Which of these lower bounds are real? 8 electrons in 6 orbitals of the molecule NC(F)SS

The molecule CH₄FNS₂ (SMILES NC(F)SS, with its heavy atoms numbered from the left). Bond lengths in Å: S4–S5 2.03; S5–H9 1.34. We keep 8 electrons in 6 delocalized RHF/6-31G orbitals, named by their main parts, and freeze the other 50. Filled in the mean field: 1 = σ(S5–H9) + σ(S4–S5), 2 = σ(S5–H9) − σ(S4–S5), 3 = p(S5), 4 = p(S4). Empty: 5 = σ*(S4–S5), 6 = σ*(S5–H9).
H = Σ h_pq E_pq + ½ Σ (pq|rs) (E_pq E_rs − δ_qr E_ps), where E_pq = a†_p↑ a_q↑ + a†_p↓ a_q↓. It is defined by these rounded integrals, in millihartree, with h_pq = h_qp and (pq|rs) = (qp|rs) = (rs|pq). Any others are small, and are set to zero.
h11 = −3445, h22 = −3105, h33 = −2815, h44 = −2490, h55 = −2586, h66 = −2413, h12 = 80, h13 = −4, h14 = −2, h15 = 158, h16 = −194, h23 = 6, h24 = −51, h25 = −50, h26 = −121, h34 = −23, h35 = 10, h36 = −2, h45 = 13, h46 = 1, h56 = 25
(11|11) = 508, (11|22) = 429, (11|33) = 393, (11|44) = 299, (11|55) = 384, (11|66) = 446, (22|22) = 423, (22|33) = 366, (22|44) = 299, (22|55) = 372, (22|66) = 414, (33|33) = 464, (33|44) = 231, (33|55) = 343, (33|66) = 375, (44|44) = 460, (44|55) = 348, (44|66) = 225, (55|55) = 405, (55|66) = 310, (66|66) = 530
(12|12) = 105, (13|13) = 35, (14|14) = 15, (15|15) = 55, (16|16) = 70, (23|23) = 16, (24|24) = 23, (25|25) = 70, (26|26) = 78, (35|35) = 17, (36|36) = 19, (45|45) = 17, (46|46) = 10, (56|56) = 13
(11|12) = 22, (11|14) = 6, (11|15) = −54, (11|16) = 28, (11|24) = 29, (11|25) = 18, (11|26) = −10, (11|34) = 7, (11|45) = −7, (11|46) = −11, (11|56) = −21, (22|12) = 10, (22|14) = 15, (22|15) = −21, (22|16) = 6, (22|24) = 13, (22|25) = 21, (22|26) = 4, (22|34) = 5, (22|45) = 5, (22|46) = −10, (22|56) = 4, (33|12) = 10, (33|14) = 11, (33|15) = −63, (33|16) = 55, (33|24) = 15, (33|25) = 61, (33|26) = 49, (33|34) = 18, (33|35) = −6, (33|56) = 4, (44|12) = −65, (44|14) = −24, (44|15) = 47, (44|16) = 7, (44|24) = −27, (44|25) = −75, (44|26) = 5, (44|34) = −17, (44|45) = −6, (44|46) = 23, (44|56) = −5, (55|12) = −57, (55|14) = −8, (55|15) = −7, (55|16) = 40, (55|24) = −6, (55|25) = −13, (55|26) = 35, (55|46) = 11, (66|12) = 102, (66|13) = −4, (66|14) = 32, (66|15) = −50, (66|16) = −33, (66|23) = −4, (66|24) = 44, (66|25) = 58, (66|26) = −50, (66|34) = 11, (66|35) = −4, (66|36) = 4, (66|46) = −33, (66|56) = −6
(12|14) = 23, (12|15) = −18, (12|16) = −31, (12|24) = 29, (12|25) = 36, (12|26) = −38, (12|34) = 6, (12|46) = −18, (13|35) = −15, (13|36) = 18, (14|15) = −8, (14|16) = −8, (14|25) = 12, (14|26) = −6, (14|45) = 12, (14|46) = −6, (15|16) = −24, (15|24) = −10, (15|25) = −46, (15|26) = −10, (15|34) = −8, (15|46) = 5, (15|56) = 6, (16|24) = −8, (16|25) = 8, (16|26) = 61, (16|34) = 4, (16|46) = 17, (23|35) = 9, (23|36) = 10, (24|25) = 16, (24|26) = −14, (24|45) = −12, (24|46) = −7, (25|26) = 16, (25|34) = 10, (25|46) = −9, (25|56) = 10, (26|46) = 19, (26|56) = 15

Several shortcuts offer a lower bound on the lowest singlet level without proving a gap. The aim is to refute each with a trial state, or else to prove it properly. The exact low levels and their states were computed first, by diagonalization. No proof relies on them, but they were used to pose the problem, and help to choose where to start, which bounds to try or keep and when to stop. A ket such as |222ud0⟩ is the normalized, spin-adapted configuration with those occupations n1, n2, …, where u and d are single electrons that raise and lower the running spin by ½ (Condon–Shortley phases, creators in orbital order). Numbers are shown rounded, so 0.00 need not be exactly zero, and bounds are rounded outwards. Any number whose inputs aren't all shown comes from unrounded values, and a list of the lowest or largest may stop within a tie.

Setting up
E₁ ≤ E₂ ≤ … are the levels of H on the 105 singlet configurations of 8 electrons.
Measure energies from ⟨222200|H|222200⟩ = −14175. The mean field of |222200⟩, F_pq = h_pq + Σ_r n_r [(pq|rr) − ½(pr|rq)], has F11 = −850, F22 = −638, F33 = −422, F44 = −410, F55 = 149 and F66 = 330, with the rest at most 6 in size.
The lowest diagonal energies:
  |222200⟩ at 0
  ⟨222ud0|H|222ud0⟩ = F55 − F44 − (44|55) + 2(45|45) = 149 + 410 − 348 + 2·17 = 245 (p(S4) → σ*(S4–S5))
  ⟨22u2d0|H|22u2d0⟩ = F55 − F33 − (33|55) + 2(35|35) = 149 + 422 − 343 + 2·17 = 262 (p(S5) → σ*(S4–S5))
  ⟨22u20d|H|22u20d⟩ = F66 − F33 − (33|66) + 2(36|36) = 330 + 422 − 375 + 2·19 = 415 (p(S5) → σ*(S5–H9))
  |22ud20⟩ at 418, |222u0d⟩ at 535

A trial state for E₁
Let ψ be the normalized lowest state in a trial space of selected configurations, with the mean μ (an upper bound), the residual r = (H − μ)ψ and the variance σ² = |r|². Select |222200⟩, |ud2202⟩ and |202202⟩. Their matrix's lower triangle:
  |222200⟩: 0
  |ud2202⟩: −86, 1640
  |202202⟩: 78, 191, 1389
Then μ = −10.1 and σ² = 23000. Here ψ = 1.00|222200⟩ − 0.06|202202⟩ + 0.06|ud2202⟩. The trial space holds the lowest configuration and the two that couple to it most. It was picked from seven simple trial spaces, favouring those for which the exact level shows that shortcuts fail. If the first level is E and the second is at least β > μ, then ⟨(H − E)(H − β)⟩ ≥ 0 gives Temple's bound E ≥ μ − σ²/(β − μ), whose last term is the loss.

The shortcuts (none of them proved, with Δ = H_ff − μ)
  (a) Temple's formula with the second Ritz value: β = 1295 gives −10.13 − 23000/1305 = −27.8
  (b) Temple's formula with the second diagonal energy: β = 245 gives −10.1 − 23000/255 = −100.3
  (c) Weinstein's μ − σ, as some level lies within σ of μ: −10.1 − √23000 = −161.8
  (d) Second order, μ − Σ r²/Δ, as if it overshot: −10.1 − (69²/1064 + 66²/1348 + 73²/1764 + …) = −27.8
  (e) The line through the lowest configuration's and ψ's variance and mean, at zero variance: −10.13·36200/(36160 − 23000) = −27.9

What could they have missed?
A configuration with coupling r that lies Δ higher should lower a state by the gain √(Δ²/4 + r²) − Δ/2. The gains for ψ add up to 18, as if its residual lay 23000/18 = 1300 above μ, so any β much above 1300 is suspect. But the residual can't warn of a state that ψ barely couples to. Each low configuration, less the gains from those above it:
  |222200⟩: 0 − 27 = −27, with 1.00 in ψ
  |222ud0⟩: 245 − 37 = 208, with r = −7.0
  |22u2d0⟩: 262 − 38 = 224, with r = 5.6
  |22u20d⟩: 415 − 46 = 369, with r = −2.8

To second order, E₁ ≈ −28. So try to prove E₁ > −161.8, which takes a lower bound on E₁.

A lower bound on E₁
Gershgorin's theorem, with positive weights w, comes from a square (w_g c_f ± w_f c_g)² in the amplitudes of each two coupled configurations. Outside a chosen model space, it puts H above the diagonal matrix G_f = H_ff − R_f/w_f, with R_f = Σ |H_fg| w_g over the others outside. If the model space has m configurations, then by min-max level m + 1 is at least the lowest row G_f.
Take an empty model space. Equal weights give:
  |222200⟩: 0 − (86.3 to |ud2202⟩ + 78 to |202202⟩ + 70 to |202220⟩ + 464.5 to 24 others) = −699
  |222ud0⟩: 245 − (86 to |ud2ud2⟩ + 78 to |202ud2⟩ + 74 to |2u2d20⟩ + 519 to 37 others) = −512
  |222u0d⟩: 535 − (130 to |2u2udd⟩ + 113 to |2u2dud⟩ + 108 to |u22udd⟩ + 749 to 37 others) = −565
The other 102 rows are at least −462. So E₁ ≥ −699. No weights can lift every row above a configuration's second-order energy, the lowest root of t = H_ff − Σ H_fg²/(H_gg − t), since each neighbour g needs w_g ≥ |H_fg| w_f/(H_gg − t). The lowest root, for |222200⟩, is t = 0 − 70²/(1054 − t) − 86²/(1640 − t) − 78²/(1389 − t) − … = −26. To reach a target t, start at w = 1 and keep raising each weight to the first whole number above R_f/(H_ff − t).
Try the target t = −161. Eight rows fall short, the worst needing 699/161 = 4.3 for |222200⟩, 757/406 = 1.9 for |222ud0⟩ and 723/423 = 1.7 for |22u2d0⟩. The weights settle at 9 for |222200⟩; 4 for |222ud0⟩ and |222u0d⟩; 2 to 3 for 44 more; 1 elsewhere. For example:
  |222200⟩: 0 − (86·2 to |ud2202⟩ + 78·2 to |202202⟩ + 1119 to 25 others)/9 = −161
  |222ud0⟩: 245 − (86·2 to |ud2ud2⟩ + 78·2 to |202ud2⟩ + 1293 to 38 others)/4 = −160
So E₁ ≥ −161.

Hence E₁ ≥ −161, which is above −161.8. So (c) is true.

To second order, E₁ ≈ −28. So try to prove E₁ > −100.3, which takes a lower bound on E₁.

A lower bound on E₂
Bounds on E₂, E₃, E₄ and E₅ were sought with four model spaces from a greedy search, and the one below was picked for a wide gap, favouring fewer states to follow.
Take |222200⟩ as the model space. Equal weights give:
  |222ud0⟩: 245 − (86 to |ud2ud2⟩ + 78 to |202ud2⟩ + 74 to |2u2d20⟩ + 512 to 36 others) = −505
  |22u2d0⟩: 262 − (86 to |udu2d2⟩ + 83 to |2ud220⟩ + 78 to |20u2d2⟩ + 470 to 31 others) = −455
  |222u0d⟩: 535 − (129.8 to |2u2udd⟩ + 113.1 to |2u2dud⟩ + 107.8 to |u22udd⟩ + 743.5 to 36 others) = −559.2
The other 101 rows are at least −272. So E₂ ≥ −560. The lowest root, for |222ud0⟩, is t = 245 − 74²/(720 − t) − 69²/(885 − t) − 86²/(1937.5 − t) − … = 209. The true limit for weights is 128 (computed), the lowest level outside the model space if every coupling is made negative.
Take the target t = 110, which bisection finds to be the highest multiple of 10 that weights of up to 200 reach. 24 rows fall short, the worst needing 750/135 = 5.6 for |222ud0⟩, 717/152 = 4.7 for |22u2d0⟩ and 1094/425 = 2.6 for |222u0d⟩. The weights settle at 92 for |222ud0⟩; 47 for |222u0d⟩; 41 for |22u2d0⟩; 29 for |2u2dud⟩; 26 for |2u2d20⟩ and |2u2udd⟩; 25 for |2u22d0⟩; 2 to 23 for 97 more. For example:
  |222ud0⟩: 245 − (74·26 to |2u2d20⟩ + 69·20 to |u22d20⟩ + 9042 to 37 others)/92 = 111
  |222u0d⟩: 535 − (130·26 to |2u2udd⟩ + 113·29 to |2u2dud⟩ + 13185 to 37 others)/47 = 113
So E₂ ≥ 110. With β = 110, E₁ ≥ −10.1 − 23000/120 = −202.

Improving the trial state for E₁
With g = β − μ, Temple's bound should rise by σ²/g − (σ² − r²)/(g + gain) − gain, so the gain itself helps while the variance that is left is above g(g + gain), and hurts after that.
Candidates to add:
  |202220⟩: r = 0.996·70 − 0.064·13 = 68.9, Δ = 1064, gain 4.4, rise 41
  |ud2220⟩: r = 0.996·65 + 0.059·13 = 66, Δ = 1348, gain 3.2, rise 37
  |022220⟩: r = 0.996·55 = 55, Δ = 1495, gain 2.0, rise 26
  |022202⟩: r = 0.996·70 + 0.059·174 − 0.064·105 = 73, Δ = 1764, gain 3.0, rise 45
This step's goal is to lift the lower bound on E₁ above −99.1. Steps of fewer configurations were tried first, but the best of each size falls short of that. Add |202220⟩, |ud2220⟩ and |022202⟩, the best three of these for the lower bound. Then μ = −21.5 and σ² = 8190. So E₁ ≥ −21.5 − 8190/131.5 = −84.

Hence E₁ ≥ −84, which is above −100.3. So (b) is true.

To second order, E₁ ≈ −27.821. So try to prove E₁ < −27.8, which takes an upper bound on E₁.

Improving the trial state for E₁
Each addition cancels its share of σ², but brings new residuals.
Candidates to add:
  |222020⟩: r = 15.3, Δ = 647, gain 0.36, share 3%
  |220220⟩: r = 15.75, Δ = 695, gain 0.36, share 3%
  |220202⟩: r = 16.42, Δ = 1058, gain 0.255, share 3%
  |2u2d02⟩: r = −30.4, Δ = 1392, gain 0.66, share 11%
  |2022ud⟩: r = 21, Δ = 1099, gain 0.40, share 5%
  |u22d02⟩: r = −25, Δ = 1524, gain 0.41, share 8%
  |uu22dd⟩: r = 22.63, Δ = 1403, gain 0.365, share 6%
  |022220⟩: r = 53.4, Δ = 1507, gain 1.9, share 35%
  |0222ud⟩: r = −33, Δ = 1497, gain 0.73, share 13%
  |002222⟩: r = −20, Δ = 2624, gain 0.15, share 5%
This step's goal is to bring the upper bound on E₁ below −27.8. Steps of up to six configurations were tried, but the best of each size falls short of that. The step taken has one more, so as not to split a near-tie in the estimates. Add all but |220202⟩, |uu22dd⟩ and |002222⟩, the best seven of these for μ. Then μ = −26.6 and σ² = 1930. So E₁ ≥ −26.599 − 1930/136.6 = −40.8. Choosing by gain gives μ = −26.5, σ² = 1880, E₁ ≥ −40.3. Choosing by share gives μ = −26.38, σ² = 1516, E₁ ≥ −37.5.
The largest |r| are 24 on |002222⟩, 16 on |uu22dd⟩ and 16 on |220202⟩. Totals above each cut:
  above 20: one configuration, gain 0.21, share 29%
  above 10: five configurations, gain 0.98, share 77%
  above 5: 12 configurations, gain 1.5, share 92%
  above 3: 19 configurations, gain 1.5, share 97%
This step's goal is to bring the upper bound on E₁ below −27.9. Of the cuts on |r| that were tried (20, 10 and 5), take the highest that meets the goal. Add all above 5, which takes the trial space from 13 to 25 configurations. Then μ = −28.16 and σ² = 240. So E₁ ≥ −28.16 − 240.3/138 = −29.91.

Hence E₁ ≤ −28.16, which is below −27.9. So (a), (d) and (e) are false.

Result
So E₁ lies in [−29.91, −28.16], a window of 1.75.
  (a) −27.8: false, by at least 0.36
  (b) −100.3: true, with at least 70 to spare
  (c) −161.8: true, with at least 131 to spare
  (d) −27.822: false, by at least 0.33
  (e) −27.9: false, by at least 0.26
Diagonalization gives E₁ = −28.33 and E₂ = 207 (computed). So (b) reached a true bound from a false β.